Raising a lower bound for paired electrons, a few operators at a time: 6 electrons in 5 orbitals of dichlorocarbene with its C–Cl3 bond stretched to 2.15 Å

Dichlorocarbene (CCl₂, SMILES Cl[C]Cl, with its heavy atoms numbered from the left), with its C–Cl3 bond stretched from 1.67 to 2.15 Å. It lies in the xy plane. We keep 6 electrons in 5 localized RHF/def2-SVP orbitals, and freeze the other 34. Filled in the mean field: 1 = p(Cl3), 2 = pz(Cl3), 3 = σ(C–Cl3). Empty: 4 = σ*(C–Cl3), 5 = pz(C).

We keep only the states in which every orbital is empty or holds a pair (seniority zero), so that each orbital is a pseudospin. Let b_p remove the pair from orbital p, and n_p = b_p†b_p. Operators on different orbitals commute, b_p b_p = 0 and b_p b_p† = 1 − n_p. Then H = Σ ε_p n_p + Σ_(p<q) [V_pq n_p n_q + K_pq (b_p†b_q + b_q†b_p)], where ε is the energy of a pair, V the repulsion of two pairs and K the exchange integral. It is defined by these rounded values, in millihartree, and any others are zero.
ε1 = −4804, ε2 = −4788, ε3 = −4841, ε4 = −3428, ε5 = −2598
V12 = 1796, V13 = 1590, V14 = 1301, V15 = 911, V23 = 1586, V24 = 1310, V25 = 923, V34 = 1518, V35 = 1397, V45 = 1748
K12 = 29, K13 = 25, K14 = 13, K15 = 1, K23 = 27, K24 = 13, K25 = 17, K34 = 130, K35 = 11, K45 = 24

E₀ is the lowest energy of this H for 3 pairs. Leaving out states can only raise the energy, so a lower bound for this H is not one for the whole active space. ⟨H⟩ is linear in the moments, the expectation values of normal-ordered products. As H is real, we can take the state to be real, so that a product and its adjoint have the same moment. Minimizing ⟨H⟩ over all values of the moments that meet a chosen set of necessary conditions is a semidefinite program, and gives a lower bound (the moment or sum-of-squares hierarchy, or bootstrap).

The conditions that we impose are:
- Products of occupations have the moments of some probability distribution over determinants with 3 pairs. Any other moment has the box bounds ±0.5.
- The square O†O has ⟨O†O⟩ ≥ 0 for every real combination O of the operators in a chosen basis, so that their moment matrix ⟨A†B⟩ is positive semidefinite. The basis can hold products of b, b† and n on up to two orbitals. The matrix has a block for each change in the number of pairs: b (with nb), b† (with nb†), b†b (with 1, n and nn), bb and b†b†. A moment enters the program when it first appears in H or in a condition, so a larger basis can bring new unknowns. So we test a candidate on the known part of its matrix, leaving out the operators whose products with it are new moments.

This H is small enough to diagonalize, so we do that first. To make a trial state, we take the main kets of the exact lowest state, and optimize and round their amplitudes. This trial state, which we don't normalize, gives an upper bound. Its kets list the orbitals that hold a pair.
ψ = 200|1 2 3⟩ − 30|1 2 4⟩ − 3|1 3 5⟩ − 2|1 3 4⟩ − 2|2 3 4⟩ − 2|1 2 5⟩
Its energy is U ≈ −9480.959, and its correlation energy, counted from its first ket, is 20. The orbitals hold 2.00, 2.00, 1.96, 0.04 and 0.00 electrons. By the gap we mean U minus the lower bound, and by a gain or loss a rise or fall of the lower bound. We also use E₀ to judge our progress and decide when to stop.

We start with an empty basis. The bound is then −9751.0.

At each step we look for single operators or small groups that would rule out the current minimizer, and shortlist them, mainly by cheap estimates that use ψ. We try each candidate by solving again, and keep the one that raises the bound most per operator. Those that we show or work through are picked afterwards: the winner, and a sample that favours large gains and violations. Choices are made before rounding, and ties or very near ties are broken arbitrarily. Gains, losses and computed bounds follow from the rounded gaps, so a very small gain or loss shows as zero. Moments, matrix entries, weights and other diagnostics are each rounded from unrounded values, so they can disagree in the last digits, or show as zero when small. Numbers are computed in floating point unless they are called proved. Proved bounds are rounded outwards, and the windows between them come from the printed numbers, as do percentages. By the minimizer we mean the optimal moments, taken near their analytic centre if they aren't unique.

The dual solution is a certificate: it writes ⟨H⟩ as the bound plus nonnegative terms, such as weighted squares. A term's slack is its value in ψ, so the slacks add up to the gap and show where the bound, or ψ, falls short. In a tight certificate, an operator's square can therefore have a large weight only if the operator nearly annihilates ψ. A certificate's split into squares isn't unique, so squares that we quote in different places can come from different splits.

Step 1. The gap is 270.0. We try 22 candidates, and show 14.
(a) The minimizer has ⟨b1†b2⟩ = −0.5 (0.00 in ψ; coefficient 58 in ⟨H⟩, counting every term with this moment), ⟨n2⟩ = 1 and ⟨n1n2⟩ = 1. For O = b2† + n2b1†,
⟨O†O⟩ = [1 − ⟨n2⟩] + [⟨n2⟩ − ⟨n1n2⟩] + 2⟨b1†b2⟩ = 0.00 + 0.00 − 1.00 = −1.00, against less than 0.01 in ψ.
Adding b2† and n2b1† would constrain ⟨b1†b2⟩, whose box-bound term has slack 29. They gain 29.0.
(b) The minimizer has ⟨b3†b4⟩ = −0.5 (−0.15 in ψ; coefficient 260 in ⟨H⟩), ⟨n3⟩ = 1, ⟨n4⟩ = 0 and ⟨n3n4⟩ = 0. For O = b3†b4 + 0.4 n3,
⟨O†O⟩ = [⟨n4⟩ − ⟨n3n4⟩] + 0.16⟨n3⟩ + 0.8⟨b3†b4⟩ = 0.00 + 0.16 − 0.40 = −0.24, against 0.061 in ψ.
Adding n3 and b3†b4 would constrain ⟨b3†b4⟩, whose box-bound term has slack 92. They gain 110.5.
Gains from other candidates: the constant and b3†b4 → 110.0; b4†b3 and n4 → 109.3; b2, b3 and b4 → 123.7; b3, b4 and b5 → 143.7; b1† and b2† → 29.0; b1†, b2† and b3† → 81.0; b1†, b3† and b4† → 148.4; b1† and n1b2† → 29.0; b2†, b3† and b4† → 150.4; b3† and n3b4† → 110.5; b4† and n4b3† → 110.5; n3b4† and n4b3† → 110.5.
We keep n3 and b3†b4. To see why b3†b4 and n3 go together, note that b3†b4|1 2 4⟩ = n3|1 2 3⟩. These kets have amplitudes −30 and 200 in ψ, so they cancel in b3†b4 + 0.15 n3. Its square averages to 0.00001 in ψ, against 0.022 for b3†b4 alone. The new certificate has n3 in the square of b3†b4 + 0.15 n3, with weight 867, and its cross terms with n3 supply all of the coefficient 260 of ⟨b3†b4⟩ in ⟨H⟩.

Step 2. The gap is 159.5. We try 22 candidates, and show 9.
(a) The minimizer has ⟨b2†b3⟩ = −0.5 (0.00 in ψ; coefficient 54 in ⟨H⟩), ⟨b1†b3⟩ = −0.5 (0.00 in ψ; coefficient 50 in ⟨H⟩), ⟨b1†b2⟩ = −0.5 (0.00 in ψ; coefficient 58 in ⟨H⟩), ⟨n1⟩ = 1, ⟨n2⟩ = 1 and ⟨n3⟩ = 0.98. For O = b1† + b2† + b3†,
⟨O†O⟩ = [1 − ⟨n1⟩] + [1 − ⟨n2⟩] + [1 − ⟨n3⟩] + 2⟨b1†b2⟩ + 2⟨b1†b3⟩ + 2⟨b2†b3⟩ = 0.00 + 0.00 + 0.02 − 1.00 − 1.00 − 1.00 = −2.98, against 0.03 in ψ.
Adding b1†, b2† and b3† would constrain ⟨b1†b2⟩, ⟨b2†b3⟩ and ⟨b1†b3⟩, whose box-bound terms have slack 29 + 27 + 25 = 81. They gain 80.9.
(b) The minimizer has ⟨n2n3⟩ = 0.98. For O = b3†b2 + 0.4 n3,
⟨O†O⟩ = [⟨n2⟩ − ⟨n2n3⟩] + 0.16⟨n3⟩ + 0.8⟨b2†b3⟩ = 0.02 + 0.16 − 0.40 = −0.22, against 0.18 in ψ.
Adding b3†b2 would bring in the new moment ⟨n3b2†b4⟩, and constrain ⟨b2†b3⟩ and ⟨b2†b4⟩, whose box-bound terms have slack 27 + 13 = 40. It gains 19.1.
(c) The minimizer has ⟨b1†b4⟩ = −0.5 (−0.01 in ψ; coefficient 26 in ⟨H⟩), ⟨b2†b4⟩ = −0.5 (−0.01 in ψ; coefficient 26 in ⟨H⟩) and ⟨n4⟩ = 0.02. For O = b1† + b2† + 0.6 b4†,
⟨O†O⟩ = [1 − ⟨n1⟩] + [1 − ⟨n2⟩] + 0.36[1 − ⟨n4⟩] + 2⟨b1†b2⟩ + 1.2⟨b1†b4⟩ + 1.2⟨b2†b4⟩ = 0.00 + 0.00 + 0.35 − 1.00 − 0.60 − 0.60 = −1.85, against 0.33 in ψ.
Adding b1†, b2† and b4† would constrain ⟨b1†b2⟩, ⟨b1†b4⟩ and ⟨b2†b4⟩, whose box-bound terms have slack 29 + 13 + 13 = 55. They gain 54.6.
Gains from other candidates: b3†b1 → 17.8; b2, b4 and b5 → 49.8; b2† and b3† → 27.0; b2† and n2b3† → 27.0; b3† and n3b1† → 25.0; n1b3† and n3b1† → 25.0.
We keep b1†, b2† and b3†.

In tables, O combines the new operators, and perhaps some already in the basis, so that its square has a negative average at the minimizer.

Step 3. The gap is 78.6. We try 22 candidates, and show 10.
Slack in each block or other part of the certificate, leaving out any that rounds to zero: box bounds 78, b† 1.
The off-diagonal moments that lower the minimizer's energy most, relative to ψ, are ⟨b4†b5⟩ = −0.5 (0.00 in ψ; coefficient 48 in ⟨H⟩), ⟨b2†b5⟩ = −0.5 (−0.01 in ψ; coefficient 34 in ⟨H⟩) and ⟨b1†b4⟩ = −0.5 (−0.01 in ψ; coefficient 26 in ⟨H⟩).
The minimizer has ⟨b3†b5⟩ = −0.5 (−0.01 in ψ; coefficient 22 in ⟨H⟩), ⟨n3⟩ = 0.98, ⟨n5⟩ = 0 and ⟨n3n5⟩ = 0. For O = b3†b5 + 0.4 n3,
⟨O†O⟩ = [⟨n5⟩ − ⟨n3n5⟩] + 0.16⟨n3⟩ + 0.8⟨b3†b5⟩ = 0.00 + 0.16 − 0.40 = −0.24, against 0.15 in ψ.
Adding b3†b5 would bring in the new moment ⟨n3b4†b5⟩, and constrain ⟨b4†b5⟩ and ⟨b3†b5⟩, whose box-bound terms have slack 24 + 11 = 35. It gains 11.0.
Other candidates:
add | O | ⟨O†O⟩ | in ψ | gain
1, b1†b4, b4†b5 | b1†b4 + b4†b5 + 0.7 | −0.91 | 0.48 | 36.7
1, b2†b4, b4†b5 | b2†b4 + b4†b5 + 0.7 | −0.91 | 0.48 | 36.7
n4, b4†b5 | n4 + b4†b5 | −1.0 | 0.03 | 24.0
b2, b4, b5 | b4 + b5 + 0.6 b2 | −1.8 | 0.36 | 49.7
b4† | b1† + b2† + 0.7 b4† | −0.92 | 0.45 | 25.9
b4†, b5† | b1† + 0.5 b4† + 0.5 b5† | −0.76 | 0.49 | 56.2
b5† | b1† + b2† + 0.7 b5† | −0.91 | 0.47 | 25.5
n1b4† | b1† + 0.4 n1b4† | −0.24 | 0.15 | 12.7
n2b4† | b2† + 0.4 n2b4† | −0.24 | 0.15 | 12.7
We keep b4† and b5†. The new certificate has b5† in the square of b2† + 0.65 b3† + 0.11 b4† + 0.03 b5† + …, with weight 603, and its cross terms with b5† supply all of the coefficient 34 of ⟨b2†b5⟩ in ⟨H⟩.

Step 4. The gap is 22.36. We try 22 candidates, and show 7.
Slack by part: box bounds 22.2, determinants 0.1, b† 0.1.
Terms with most slack, taking at most one from each block: 44(0.5 + ⟨b4†b5⟩) has 22.
(a) The minimizer has ⟨b4†b5⟩ = −0.5 (0.00 in ψ; coefficient 48 in ⟨H⟩), ⟨n4⟩ = 0.02 and ⟨n5⟩ = 0. For O = b4 + b5,
⟨O†O⟩ = ⟨n4⟩ + ⟨n5⟩ + 2⟨b4†b5⟩ = 0.02 + 0.00 − 1.00 = −0.98, against 0.03 in ψ.
Adding b4 and b5 would constrain ⟨b4†b5⟩, whose box-bound term has slack 22.2. They gain 22.08.
(b) The minimizer has ⟨n4n5⟩ = 0. For O = n5b4† + 0.4 b5†,
⟨O†O⟩ = [⟨n5⟩ − ⟨n4n5⟩] + 0.16[1 − ⟨n5⟩] + 0.8⟨b4†b5⟩ = 0.00 + 0.16 − 0.40 = −0.24, against 0.16 in ψ.
Adding n5b4† would bring in the new moments ⟨n5b1†b4⟩, ⟨n5b2†b4⟩ and ⟨n5b3†b4⟩, and constrain ⟨b4†b5⟩, whose box-bound term has slack 22.2. It gains 20.89.
(c) For O = n4 + b4†b5,
⟨O†O⟩ = ⟨n4⟩ + [⟨n5⟩ − ⟨n4n5⟩] + 2⟨b4†b5⟩ = 0.02 + 0.00 − 1.00 = −0.98, against 0.03 in ψ.
Adding n4 and b4†b5 would bring in the new moment ⟨n3b4†b5⟩, and constrain ⟨b4†b5⟩, whose box-bound term has slack 22.2. They gain 22.08, though neither helps alone.
Gains from other candidates: the constant, n4 and b4†b5 → 22.08; the constant and b4†b5 → 22.08; the constant, b4†b5 and b5†b4 → 22.08; n4b5† and n5b4† → 22.08.
We keep n5b4†. The new certificate has n5b4† in the square of n5b4† + 0.04 b5†, with weight 522, and its cross terms with n5b4† supply 44 of the coefficient 48 of ⟨b4†b5⟩ in ⟨H⟩.

Step 5. The gap is 1.468. We try 22 candidates, and show 7.
Terms with most slack: the square of n5b4† + 0.32 b2† + 0.28 b3† + 0.06 b5† + … with weight 440 has 1.39.
(a) The minimizer has ⟨b4†b5⟩ = −0.042 (0.00 in ψ; coefficient 48 in ⟨H⟩), ⟨n4⟩ = 0.022, ⟨n5⟩ = 0.002, ⟨n3n4⟩ = 0, ⟨n4n5⟩ = 0 and ⟨b3†b4⟩ = −0.145. For O = b3†b4 + b4†b5 + 0.2,
⟨O†O⟩ = [⟨n4⟩ − ⟨n3n4⟩] + [⟨n5⟩ − ⟨n4n5⟩] + 0.04 + 0.4⟨b3†b4⟩ + 0.4⟨b4†b5⟩ = 0.0220 + 0.0020 + 0.0400 − 0.0580 − 0.0168 = −0.0108, against 0.0043 in ψ.
Adding the constant and b4†b5 would bring in the new moment ⟨n3b4†b5⟩. They gain 1.190, though neither helps alone.
(b) The minimizer has ⟨n5b2†b4⟩ = 0.0011 (0.0000 in ψ; coefficient 0 in ⟨H⟩) and ⟨n4⟩ = 0.0216 (0.0222 in ψ). For A = n4b2† and B = n5b4†,
⟨A†A⟩ = ⟨n4⟩ − ⟨n2n4⟩ = 0
⟨A†B⟩ = ⟨n5b2†b4⟩ = 0.00113, ⟨B†B⟩ = ⟨n5⟩ − ⟨n4n5⟩ = 0.0018
So O = A − 0.5B has ⟨O†O⟩ = −0.00068, against 0.00018 in ψ.
Adding n4b2† would bring in the new moments ⟨n4b1†b2⟩, ⟨n4b2†b3⟩ and ⟨n4b2†b5⟩. It gains 0.178.
(c) For O = n5b4† + 0.8 n4b5†,
⟨O†O⟩ = [⟨n5⟩ − ⟨n4n5⟩] + 0.64[⟨n4⟩ − ⟨n4n5⟩] + 1.6⟨b4†b5⟩ = 0.002 + 0.014 − 0.067 = −0.051, against 0.017 in ψ.
Adding n4b5† would bring in the new moments ⟨n4b1†b5⟩, ⟨n4b2†b5⟩ and ⟨n4b3†b5⟩. It gains 1.190.
Gains from other candidates: n4 and b4†b5 → 1.190; b5†b3, b5†b4 and n5 → 1.345; b3, b4 and b5 → 1.343; b4 and b5 → 1.190.
We keep n4b5†. The new certificate has n4b5† in the square of n5b4† + 0.1 n4b5†, with weight 215, and its cross terms with n4b5† supply 44 of the coefficient 48 of ⟨b4†b5⟩ in ⟨H⟩.

Step 6. The gap is 0.278. We try 22 candidates, and show 12.
Slack by part: determinants 0.020, b†b 0.001, b† 0.257.
(a) The minimizer has ⟨n4⟩ = 0.02250 (0.02219 in ψ) and ⟨b2†b5⟩ = −0.020 (−0.015 in ψ; coefficient 34 in ⟨H⟩). For A = b2†, B = n4b2† and C = b5†,
⟨A†A⟩ = 1 − ⟨n2⟩ = 0.00053
⟨A†B⟩ = ⟨n4⟩ − ⟨n2n4⟩ = 0.00053, ⟨B†B⟩ = ⟨n4⟩ − ⟨n2n4⟩ = 0.00053
⟨A†C⟩ = ⟨b2†b5⟩ = −0.020, ⟨B†C⟩ = ⟨n4b2†b5⟩ = 0.000, ⟨C†C⟩ = 1 − ⟨n5⟩ = 1.00
So O = A − 0.7B + 0.02C has ⟨O†O⟩ = −0.00035, against 0.000042 in ψ.
Adding n4b2† would bring in the new moments ⟨n4b1†b2⟩ and ⟨n4b2†b3⟩. It gains 0.045.
(b) The minimizer has ⟨b4†b5⟩ = −0.002 (0.002 in ψ; coefficient 48 in ⟨H⟩). For A = n5, B = b5†b4 and C = b5†b3,
⟨A†A⟩ = ⟨n5⟩ = 0.0002
⟨A†B⟩ = ⟨b4†b5⟩ = −0.0023, ⟨B†B⟩ = ⟨n4⟩ − ⟨n4n5⟩ = 0.022
⟨A†C⟩ = ⟨b3†b5⟩ = −0.015, ⟨B†C⟩ = ⟨b3†b4⟩ − ⟨n5b3†b4⟩ = −0.146, ⟨C†C⟩ = ⟨n3⟩ − ⟨n3n5⟩ = 0.98
So O = A + 0.9B + 0.15C has ⟨O†O⟩ = −0.0080, against 0.00067 in ψ.
Adding b5†b3, b5†b4 and n5 would bring in the new moment ⟨n3b4†b5⟩. They gain 0.155, though none of them helps alone.
(c) The minimizer has ⟨b2†b5⟩ = −0.020 (−0.015 in ψ; coefficient 34 in ⟨H⟩). For A = b2†b5 and B = 1,
⟨A†A⟩ = ⟨n5⟩ − ⟨n2n5⟩ = 0
⟨A†B⟩ = ⟨b2†b5⟩ = −0.020, ⟨B†B⟩ = 1
So O = A + 0.02B has ⟨O†O⟩ = −0.00040, against 0.000033 in ψ.
Adding the constant and b2†b5 would bring in the new moments ⟨n3b2†b5⟩ and ⟨b2†b4†b3b5⟩. They gain 0.046, though neither helps alone.
Gains from other candidates: the constant, b4†b3 and b4†b5 → 0.151; n2 and b2†b5 → 0.046; b4†b3, n4 and b4†b5 → 0.151; b5†b2, b5†b4 and n5 → 0.090; b2, b3 and b5 → 0.044; b2, b5 and n2b5 → 0.046; b3, b4 and b5 → 0.153; n5b2† → 0.046; b2†b4† and b4†b5† → 0.045.
We keep b5†b3, b5†b4 and n5. The new certificate has b5†b3 in the square of n5 + 0.16 b3†b4 + 0.11 b5†b4 + 0.023 b5†b3 + …, with weight 240, and its cross terms with b5†b3 supply 11 of the coefficient 22 of ⟨b3†b5⟩ in ⟨H⟩.

Step 7. The gap is 0.123. We try 22 candidates, and show 10.
Terms with most slack: the square of n5 + 0.51 b3†b4 + 0.08 b5†b4 + 0.08 n3 + … with weight 270 has 0.078; the square of b2† − 0.22 b3† + 0.1 b1† + 0.05 n5b4† + … with weight 745 has 0.038.
(a) The minimizer has ⟨n2n4⟩ = 0.02181 (0.02209 in ψ) and ⟨b2†b5⟩ = −0.021 (−0.015 in ψ; coefficient 34 in ⟨H⟩). For A = b2†, B = n4b2† and C = b5†,
⟨A†A⟩ = 1 − ⟨n2⟩ = 0.00054
⟨A†B⟩ = ⟨n4⟩ − ⟨n2n4⟩ = 0.00054, ⟨B†B⟩ = ⟨n4⟩ − ⟨n2n4⟩ = 0.00054
⟨A†C⟩ = ⟨b2†b5⟩ = −0.021, ⟨B†C⟩ = ⟨n4b2†b5⟩ = 0.000, ⟨C†C⟩ = 1 − ⟨n5⟩ = 1.00
So O = A − 0.7B + 0.02C has ⟨O†O⟩ = −0.00039, against 0.000042 in ψ.
Adding n4b2† would bring in the new moments ⟨n4b1†b2⟩ and ⟨n4b2†b3⟩. It gains 0.079.
(b) The minimizer has ⟨n5⟩ = 0.00007 (0.00032 in ψ) and ⟨b2†b5⟩ = −0.021 (−0.015 in ψ; coefficient 34 in ⟨H⟩). For A = n5b2† and B = b5†,
⟨A†A⟩ = ⟨n5⟩ − ⟨n2n5⟩ = 0
⟨A†B⟩ = ⟨b2†b5⟩ = −0.021, ⟨B†B⟩ = 1 − ⟨n5⟩ = 1.00
So O = A + 0.02B has ⟨O†O⟩ = −0.00044, against 0.000033 in ψ.
Adding n5b2† would bring in the new moments ⟨n5b1†b2⟩ and ⟨n5b2†b3⟩. It gains 0.081.
Gains from other candidates: b3†b5 → 0.002; b5†b2 → 0.072; n3n5 → 0.002; b2 and b5 → 0.057; n3b4† → 0.002; n3b5† → 0.001; b3b4 and b3b5 → 0.002; b2†b4† and b4†b5† → 0.079.
We keep n5b2†. Note that n5b2†|1 3 5⟩ = b5†|1 2 3⟩. These kets have amplitudes −3 and 200 in ψ, so they cancel in n5b2† + 0.015 b5†. Its square averages to 0.0000050 in ψ, against 0.00022 for n5b2† alone. The new certificate has n5b2† in the square of n5b2† − 0.42 b2† + 0.009 b5† + …, with weight 1881, and its cross terms with n5b2† supply all of the coefficient 34 of ⟨b2†b5⟩ in ⟨H⟩.

With 13 operators added, the bound is −9481.001 and the gap is 0.042. We stop here, because little is left to gain in this way.

Gains from completing one block: b†b → 0.027; b → 0.027; b† → 0.009; bb → 0.008; b†b† → 0.007.
Putting every allowed operator into the basis would leave a gap of 0.015.

To see which of the first 6 choices still matter, we take each out of the final basis in turn:
operators | gain when added | loss if removed now
n3, b3†b4 | 110.5 | 0.000
b1†, b2†, b3† | 80.9 | 108.1
b4†, b5† | 56.2 | 43.7
n5b4† | 20.89 | 0.000
n4b5† | 1.190 | 0.000
b5†b3, b5†b4, n5 | 0.155 | 0.190

A cheaper search takes the candidate with the highest score per operator at each step, without trying the others. Let −v be the lowest eigenvalue that the candidate's block would have at the minimizer, and s the average in ψ of that eigenvector's square. From the same start, each score picks up to 13 operators, and stops sooner if it finds no candidate that fits. These are its picks, and the gap after each:
By the violation v: b1†, b2† and b3† → 189.0; b4† → 52.7; b5† → 22.36; n4b5† and n5b4† → 0.443; n4b3† → 0.276; b4†b3, n4 and b4†b5 → 0.126; n5b2† → 0.042; b3†b5 → 0.035.
By the relative violation v/(v + s): b1† and b2† → 241.0; b3† → 189.0; n3b4† → 78.6; n1b4† → 65.6; b4† → 52.7; b5† → 22.36; n5b2† → 22.31; n4b2† → 22.30; n4b3† → 22.29; n5b1† → 22.28; n4b1† → 22.27; n2b1† → 22.27.
By their product v²/(v + s): b1†, b2† and b3† → 189.0; b4† and b5† → 22.36; n4b5† and n5b4† → 0.443; n4b3† → 0.276; b4†b3, n4 and b4†b5 → 0.126; n5b2† → 0.042; b4†b2 → 0.027.
The search above left 0.042 after 13 operators.

For a proof in whole numbers, we take the conditions that we chose, and leave out operators or split blocks wherever that loses little. We then search for whole numbers near their sum-of-squares certificate for 20⟨H⟩, by lattice reduction and simulated annealing. Each Gram matrix Z below is given by its lower triangle. It is positive semidefinite, since in Gaussian elimination every pivot is positive, and so Σ Z_AB ⟨A†B⟩ ≥ 0.

b5†b4: 837
n5: 457 569
b5†b3: 119 67 17
Pivots: 837, 319, 0.07

n5b2†: 36404
b3†: 0 16514
b1†: 0 500 15579
b2†: −15277 540 580 15141
b4†: −189 2481 260 260 377
n5b4†: 314 119 0 −125 13 214
b5†: 340 153 20 0 23 0 7
Pivots: 36404, 16514, 15564, 8692, 0.09, 100, 0.04

Subtract the averages of all these from 20⟨H⟩. For example, these coefficients of 20⟨H⟩ split as follows:
⟨b1†b4⟩: 520 = 520 (b†)
⟨b2†b3⟩: 1080 = 1080 (b†)
⟨b2†b4⟩: 520 = 520 (b†)
⟨b2†b5⟩: 680 = 680 (b†)
⟨b3†b4⟩: 5200 = 238 (b†b) + 4962 (b†)
⟨b3†b5⟩: 440 = 134 (b†b) + 306 (b†)
⟨b4†b5⟩: 960 = 914 (b†b) + 46 (b†)
The part of the remainder that has only occupations is −47618 − 80501⟨n1⟩ − 80619⟨n2⟩ − 80323⟨n3⟩ − 69020⟨n4⟩ − 58612⟨n5⟩ + 35920⟨n1n2⟩ + 31800⟨n1n3⟩ + 26020⟨n1n4⟩ + 18220⟨n1n5⟩ + 31720⟨n2n3⟩ + 26200⟨n2n4⟩ + 24310⟨n2n5⟩ + 30360⟨n3n4⟩ + 27957⟨n3n5⟩ + 36037⟨n4n5⟩.
Its lowest values on determinants are −189621 on n1n2n3, −189618 on n1n2n4, −189300 on n2n3n4, −189282 on n1n3n4, −189077 on n1n3n5 and −188900 on n1n2n5.
Every other moment cancels.
So E₀ ≥ −189621/20. The computed bound was −9481.001, so this shorter proof gives up 0.049.

With the trial state, we have proved −9481.050 ≤ E₀ ≤ −9480.958, a window of 0.092, or 0.46% of ψ's correlation energy. Our earlier diagonalization gave E₀ ≈ −9480.974, so the lower bound is off by 0.076 and the upper by 0.016.